He⁺ in a spherical cavity with a screening cloud and a Robin wall: local-energy bounds

In atomic units, H = −½∇² − 2/r + 1.5 − ½r² acts in the 3D continuum region r < 1, with ∂ψ/∂r = ½ψ at r = 1. The terms after the first two are the potential of a uniform cloud of charge −1 that fills the ball. Bound E, the lowest level with ℓ = 1, from both sides. Levels are counted within that sector.

Bounds are rounded outwards (lower ones down, upper ones up). Gaps come from the printed numbers.

Put r = x and write the radial function as r f(x). On 0 < x < 1,
  Hf = [−x f″ − 4f′ − (4 − 3x + x³)f]/(2x).
The boundary condition is f′(1) = −½f(1). If f > 0 inside, E lies between the extremes of the local energy e = Hf/f (Barta). For e to stay finite, f needs f′(0) = −f(0) (the cusp).

For f = a₀ + a₁x + a₂x² that means a₀ + a₁ = 0 and a₀ + 3a₁ + 5a₂ = 0, so f = 5 − 5x + 2x². Then e = (15 − 23x + x² + 5x³ − 2x⁴)/(10 − 10x + 4x²), which is least at x = 1 and greatest at x = 0, so −1 ≤ E ≤ 1.5.

Degree 3 allows:
  f = 4 − 4x + 3x² − x³,
  f′ = −4 + 6x − 3x²,
  f″ = 6 − 6x,
  2x·Hf = −2x − 6x² + 9x³ + x⁴ − 3x⁵ + x⁶,
  e = (−2 − 6x + 9x² + x³ − 3x⁴ + x⁵)/(8 − 8x + 6x² − 2x³).
Expand both polynomials in x^j(1 − x)^(5 − j):
j | numerator | denominator | ratio
0 | −2 | 8 | −0.250
1 | −16 | 32 | −0.500
2 | −35 | 54 | −0.648
3 | −28 | 48 | −0.583
4 | −8 | 22 | −0.364
5 | 0 | 4 | 0.000
The denominators are positive, so f has no other zero and e is a weighted mean of the ratios. Rows 2 and 5, rounded outwards, prove −0.649 ≤ E ≤ 0.000.

Degree 6 does better:
  f = 1015 − 1015x + 765x² − 370x³ + 116x⁴ − 25x⁵ + 2x⁶,
  f′ = −1015 + 1530x − 1110x² + 464x³ − 125x⁴ + 12x⁵,
  f″ = 1530 − 2220x + 1392x² − 500x³ + 60x⁴,
  2x·Hf = −545x + 555x² − 488x³ + 441x⁴ − 425x⁵ + 287x⁶ − 110x⁷ + 25x⁸ − 2x⁹,
  e = (−545 + 555x − 488x² + 441x³ − 425x⁴ + 287x⁵ − 110x⁶ + 25x⁷ − 2x⁸)/(2030 − 2030x + 1530x² − 740x³ + 232x⁴ − 50x⁵ + 4x⁶).
Expand both polynomials in x^j(1 − x)^(8 − j):
j | numerator | denominator | ratio
0 | −545 | 2030 | −0.26847
1 | −3805 | 14210 | −0.26777
2 | −11863 | 44160 | −0.26864
3 | −21352 | 79490 | −0.26861
4 | −24265 | 90532 | −0.26803
5 | −17858 | 66708 | −0.26770
6 | −8314 | 31006 | −0.26814
7 | −2232 | 8296 | −0.26905
8 | −262 | 976 | −0.26844
Rows 7 and 5 prove −0.26905 ≤ E ≤ −0.26770. Subdivision sharpens that to −0.26861 ≤ E ≤ −0.26815, with e least near x = 0.93.

The next level in the sector is Δ ≈ 14.4 higher. Polynomials fitted to flatten e about a numerical solution's energy, checked exactly, give:
degree | lower | upper | gap/Δ | seconds
4 | −0.292 | −0.248 | 0.0031 | 0.006
6 | −0.26855 | −0.26831 | 1.7e-5 | 0.01
8 | −0.2684289 | −0.2684248 | 2.8e-7 | 0.02

At E ≈ −0.2684 the eigenfunction's series begins 1 − x + 0.754x² − 0.364x³ + 0.111x⁴ − 0.0183x⁵, and f/1015 begins 1 − x + 0.754x² − 0.365x³ + 0.114x⁴ − 0.0246x⁵. The printed f of degree 6 has ⟨r⟩ ≈ 0.8064, against 0.8065 for the eigenfunction (both uncertified). Its bounds are 3.2e-5 Δ apart, while its mean energy agrees with E to 1e-8 Δ.

The sector's lowest level of H + gr² is concave in g, with slope ⟨r²⟩. Local-energy bounds put it above −0.200956 at g = 0.1, above −0.335963 at g = −0.1 and below −0.268426 at g = 0. The two chords give 0.67470 ≤ ⟨r²⟩ ≤ 0.67537.